A sum of squares for free fermions on an octahedron

The c are fermion operators, and n = c†c. There are N particles. Enclose the lowest eigenvalue E₀ of
  (a) H = (c†₁c₂ + c†₁c₃ + c†₁c₄ + c†₁c₅ + c†₂c₃ + c†₂c₄ + c†₂c₆ + c†₃c₅ + c†₃c₆ + c†₄c₅ + c†₄c₆ + c†₅c₆ + h.c.); N = 4
  (b) H = −(c†₁c₂ + c†₁c₃ + c†₁c₄ + c†₁c₅ + c†₂c₃ + c†₂c₄ + c†₂c₆ + c†₃c₅ + c†₃c₆ + c†₄c₅ + c†₄c₆ + c†₅c₆ + h.c.); N = 3

(a) The aim is to write the energy as a constant plus squares A†A, whose means cannot be negative. H is unchanged by complex conjugation and the site permutations (1 2 3 6 5 4), (1 6) and (1 2 6 5). Average the ground state over the group that these generate, and write ≃ between operators that then have equal means. Then H ≃ 24c†₁c₂. Take
  A₁ = c₁ + c₂ + c₃ + c₄ + c₅ + c₆
    A₁†A₁ = n₁ + n₂ + n₃ + n₄ + n₅ + n₆ + (c†₁c₂ + c†₁c₃ + c†₁c₄ + c†₁c₅ + c†₁c₆ + c†₂c₃ + c†₂c₄ + c†₂c₅ + c†₂c₆ + c†₃c₄ + c†₃c₅ + c†₃c₆ + c†₄c₅ + c†₄c₆ + c†₅c₆ + h.c.) ≃ 6n₁ + 24c†₁c₂ + 6c†₁c₆
  A₂ = c†₁ − c†₃ − c†₄ + c†₆
    A₂†A₂ = 4 − n₁ − n₃ − n₄ − n₆ + (c†₁c₃ + c†₁c₄ − c†₁c₆ − c†₃c₄ + c†₃c₆ + c†₄c₆ + h.c.) ≃ 4 − 4n₁ + 8c†₁c₂ − 4c†₁c₆
Let W = 2A₁†A₁ + 3A₂†A₂, and compare it with the energy term by term:
operator | coefficient in W | in 3H
c†₁c₂ | 2·24 + 3·8 = 72 | 72
n₁ | 2·6 + 3·(−4) = 0 | 0
c†₁c₆ | 2·6 + 3·(−4) = 0 | 0
1 | 3·4 = 12 | 0
So 3H ≃ W − 12. As ⟨W⟩ ≥ 0, E₀ ≥ −4.

For an upper bound, take the product (unnormalized; a ket lists its sites' occupations, and its own creation operators stand in the order of those sites):
  |110⟩ − |101⟩ + |011⟩ on sites 1, 4 and 5, with ⟨c†₁c₄⟩ = ⟨c†₁c₅⟩ = ⟨c†₄c₅⟩ = −1/3
  |110⟩ − |101⟩ + |011⟩ on sites 2, 3 and 6, with ⟨c†₂c₃⟩ = ⟨c†₂c₆⟩ = ⟨c†₃c₆⟩ = −1/3
The blocks are created one after another. Between two of them, hopping has mean 0, and densities are independent. This gives 12·(−1/3) = −4 from the hopping. So ⟨H⟩ = −4. The bounds meet, so E₀ = −4.

(b) Average as before. Then H ≃ −24c†₁c₂. Take
  A₁ = c₂ − c₃ − c₄ + c₅
    A₁†A₁ = n₂ + n₃ + n₄ + n₅ − (c†₂c₃ + c†₂c₄ − c†₂c₅ − c†₃c₄ + c†₃c₅ + c†₄c₅ + h.c.) ≃ 4n₁ − 8c†₁c₂ + 4c†₁c₆
  A₂ = c†₁ + c†₂ + c†₃ + c†₄ + c†₅ + c†₆
    A₂†A₂ = 6 − n₁ − n₂ − n₃ − n₄ − n₅ − n₆ − (c†₁c₂ + c†₁c₃ + c†₁c₄ + c†₁c₅ + c†₁c₆ + c†₂c₃ + c†₂c₄ + c†₂c₅ + c†₂c₆ + c†₃c₄ + c†₃c₅ + c†₃c₆ + c†₄c₅ + c†₄c₆ + c†₅c₆ + h.c.) ≃ 6 − 6n₁ − 24c†₁c₂ − 6c†₁c₆
Let W = 3A₁†A₁ + 2A₂†A₂:
operator | in W | in 3H
c†₁c₂ | 3·(−8) + 2·(−24) = −72 | −72
n₁ | 3·4 + 2·(−6) = 0 | 0
c†₁c₆ | 3·4 + 2·(−6) = 0 | 0
1 | 2·6 = 12 | 0
So 3H ≃ W − 12. Thus E₀ ≥ −4.

For an upper bound, take the state:
  |111000⟩ + |110100⟩ + 2|110010⟩ + 2|110001⟩ + |101010⟩ + |100110⟩ − 2|100011⟩ − |011001⟩ − |010101⟩ − 2|010011⟩ − |001011⟩ − |000111⟩ on sites 1, 2, 3, 4, 5 and 6, with ⟨c†₁c₂⟩ = ⟨c†₁c₃⟩ = ⟨c†₁c₄⟩ = ⟨c†₁c₅⟩ = ⟨c†₂c₃⟩ = ⟨c†₂c₄⟩ = ⟨c†₂c₆⟩ = ⟨c†₃c₅⟩ = ⟨c†₃c₆⟩ = ⟨c†₄c₅⟩ = ⟨c†₄c₆⟩ = ⟨c†₅c₆⟩ = 1/6
This gives −24·(1/6) = −4 from the hopping. So ⟨H⟩ = −4. The bounds meet, so E₀ = −4.